Weighted clusters for the spin-1/2 XXZ model in a field on the J₁–J₂ body-centred cubic lattice, J = (1, 0.2), Δ = 0.5, h = 2

Spins 1/2 sit on the infinite J₁–J₂ body-centred cubic lattice. Its 3D cell has one site (A), and A(1,0,0) is A shifted by (1,0,0) cells. Each cell's seven bonds form two symmetry classes:
class 1, J₁ = 1: A–A(1,0,0), A–A(0,1,0), A–A(0,0,1), A–A(1,1,1) (first neighbours, making a connected net)
class 2, J₂ = 0.2: A–A(1,1,0), A–A(1,0,1), A–A(0,1,1) (second neighbours, making separate nets)
H = Σ J (SˣᵢSˣⱼ + SʸᵢSʸⱼ + Δ SᶻᵢSᶻⱼ) − h Σ Sᶻᵢ counts each bond once, with Δ = 0.5, h = 2 and ħ = 1. Bound the ground-state energy per site, e.

Bounds are rounded outwards (lower ones down, upper ones up). Gaps and percentages come from the printed numbers.

Let t₁, t₂ be the means of ⟨SˣSˣ + SʸSʸ⟩ over each class, z₁, z₂ those of ⟨SᶻSᶻ⟩ over each class and m that of ⟨Sᶻ⟩ over the sites. Then e = 4t₁ + 0.6 t₂ + 2z₁ + 0.3 z₂ − 2m. Let each bond take the field (5/23)|J| from each end. One bond splits by its total Sᶻ, with levels −0.625, 0.375, −17/184, 63/184 in class 1; −0.125, 0.075, −17/920, 63/920 in class 2. Term by term, e ≥ −4 × 0.625 − 3 × 0.125 = −2.8750.

Any state bounds e from above. These repeat a unit along the given cell vectors, perhaps with commuting or disjoint gates on top, so that interval arithmetic can evaluate them on the infinite lattice.
optimized unit | repeated by | e ≤
two unentangled spins | (1,1,0) (1,0,1) (0,1,1) | −1.0254
two spins with 14 commuting gates exp(−iθSᶻSᶻ), one a bond, in local axes | (1,1,0) (1,0,1) (0,1,1) | −1.0913
one 16-site cluster | (2,2,0) (2,0,2) (0,2,2) | −1.0590
one 16-site cluster joined by four 4-site gates | (2,2,0) (2,0,2) (0,2,2) | −1.0760

For Anderson's cluster bound, spread one cell's total couplings, 4 for t₁, 0.6 for t₂, 2 for z₁, 0.3 for z₂ and −2 for m, over the matching terms in a cluster, to make an operator W. Averaged over its symmetry copies, ⟨W⟩ = e in the ground state, so e ≥ λ for its lowest eigenvalue λ. The weights can be tuned, and other terms added with weights that cancel over equivalent places, since neither changes that average. These are six of 50 clusters tried with tuned weights, each the best trade-off of bound and simplicity in its size range, except V, picked as a weaker contrast:
I, A with four of its 14 neighbours: A, A(−1,0,0), A(0,1,0), A(0,0,1), A(−1,−1,−1)
II, A with six of its 14 neighbours: A, A(0,−1,0), A(0,0,−1), A(1,1,1), A(0,1,0), A(0,0,1), A(−1,−1,−1)
III, A with eight of its 14 neighbours: A, A(1,0,0), A(−1,0,0), A(0,1,0), A(0,−1,0), A(0,0,1), A(0,0,−1), A(1,1,1), A(−1,−1,−1)
IV, A with eleven of its 14 neighbours: A, A(−1,0,0), A(1,0,0), A(0,−1,0), A(0,0,−1), A(1,1,1), A(0,1,0), A(0,0,1), A(−1,−1,−1), A(−1,−1,0), A(−1,0,−1), A(0,1,1)
V, a class-2 square with eight of its 34 neighbours: A, A(1,1,0), A(1,0,−1), A(0,−1,−1), A(0,1,0), A(0,−1,0), A(2,1,0), A(1,1,1), A(1,1,−1), A(1,−1,−1), A(−1,−1,−1), A(0,−1,−2)
VI, a class-1 bond with twelve of its 20 neighbours: A, A(1,0,0), A(0,−1,0), A(0,0,−1), A(1,1,0), A(1,0,1), A(0,−1,−1), A(1,1,1), A(0,1,0), A(0,0,1), A(1,−1,0), A(1,0,−1), A(−1,−1,−1), A(2,1,1)

The table has certified lower bounds on e, with the number of free weights in brackets. The gap is from a row's best bound to the best trial state's energy, relative to that energy's magnitude, 1.0913.
cluster | sites | bonds by class | equal weights | tuned weights | added pair terms | added three-site terms | gap | seconds
I | 5 | 4+3 | −1.6948 | −1.3371 (4) | none free | −1.3371 (5) | 23% | 0.1
II | 7 | 6+6 | −1.6260 | −1.2307 (1) | none free | none free | 13% | 0.5
III | 9 | 8+12 | −1.5881 | −1.1842 (1) | none free | none free | 8.5% | 2
IV | 12 | 20+15 | −1.3466 | −1.1633 (23) | −1.1602 (37) | −1.1586 (205)* | 6.2% | 60
V | 12 | 16+8 | −1.4215 | −1.2638 (3) | −1.2541 (5) | −1.2496 (15) | 15% | 6
VI | 14 | 25+18 | −1.2822 | −1.1587 (12) | −1.1573 (20) | not run | 6.0% | 20
A * marks a search that stopped early. On VI, tuned weights close 65% of the gap from −1.2822 and added pair terms 0.73%. The 9 sites of III beat the 12 of V by 0.0654.

Number the sites of III from 1 to 9. Each row's terms share its weight evenly.
for | terms | equal weight | mean in a ground state of that W | tuned weight
t₁ | 1–2, 1–3, 1–4, 1–5, 1–6, 1–7, 1–8, 1–9 | 4 | −0.148 | 4
t₂ | 2–5, 2–7, 2–8, 3–4, 3–6, 3–9, 4–7, 4–8, 5–6, 5–9, 6–8, 7–9 | 0.6 | 0.029 | 0.6
z₁ | 1–2, 1–3, 1–4, 1–5, 1–6, 1–7, 1–8, 1–9 | 2 | −0.150 | 2
z₂ | 2–5, 2–7, 2–8, 3–4, 3–6, 3–9, 4–7, 4–8, 5–6, 5–9, 6–8, 7–9 | 0.3 | 0.221 | 0.3
m | 1 | −2/9 | −0.271 | −1.2
m | 2, 3, 4, 5, 6, 7, 8, 9 | −16/9 | 0.471 | −0.8
Equal weights let m be −0.271 on site 1 but 0.471 on the equivalent site 2. Tuning gives these two terms the weights −1.2 and −0.10, and both means become 0.167 in a mixture of the tuned W's lowest states. For total Sᶻ = −1/2, 1/2, 3/2, 5/2, 7/2, W's lowest levels are −1.1319, −1.1744, −1.1843, −1.1487, −1.0320, and no other sector goes below the least of them. With these rounded weights, interval Cholesky factorization proves W ≥ −1.1843, so e ≥ −1.1843. The table's −1.1842 comes from a separate certificate, with the weights tuned to seven decimals.

The best lower bound is the table's entry for VI with added pair terms, whose certificate isn't printed. So −1.1573 ≤ e ≤ −1.0913, which is 0.0659 to 0.1319 below the unentangled state's −1.0254.
uncertified mean | optimum of cluster VI | best trial state | difference × coefficient in e
t₁ | −0.2462 | −0.2305 | 0.0628
t₂ | 0.2241 | 0.2140 | −0.0061
z₁ | −0.0127 | 0.0043 | 0.0340
z₂ | 0.0228 | 0.0261 | 0.0010
m | 0.1440 | 0.1572 | −0.0264
The last column adds up to 0.0653, which differs from cluster VI's gap of 0.0660 owing to rounding.

Retuning cluster IV, without added terms, at other values of h gives these bounds, beside some of its uncertified means:
h | e ≥ | m
0.5 | −1.0181 | 0.04
1 | −1.0472 | 0.08
1.5 | −1.0953 | 0.11
2.5 | −1.2498 | 0.19
3 | −1.3570 | 0.24
4 | −1.6292 | 0.32
Used as a trial state at another h, the original ground state has energy e + (−m)(h − 2), which can't be below that row's bound. Since e ≤ −1.0913, h = 3 gives m ≤ (−1.3570 + 1.0913)/(−1) ≤ 0.266 and h = 0.5 gives m ≥ (−1.0181 + 1.0913)/1.5 ≥ 0.048.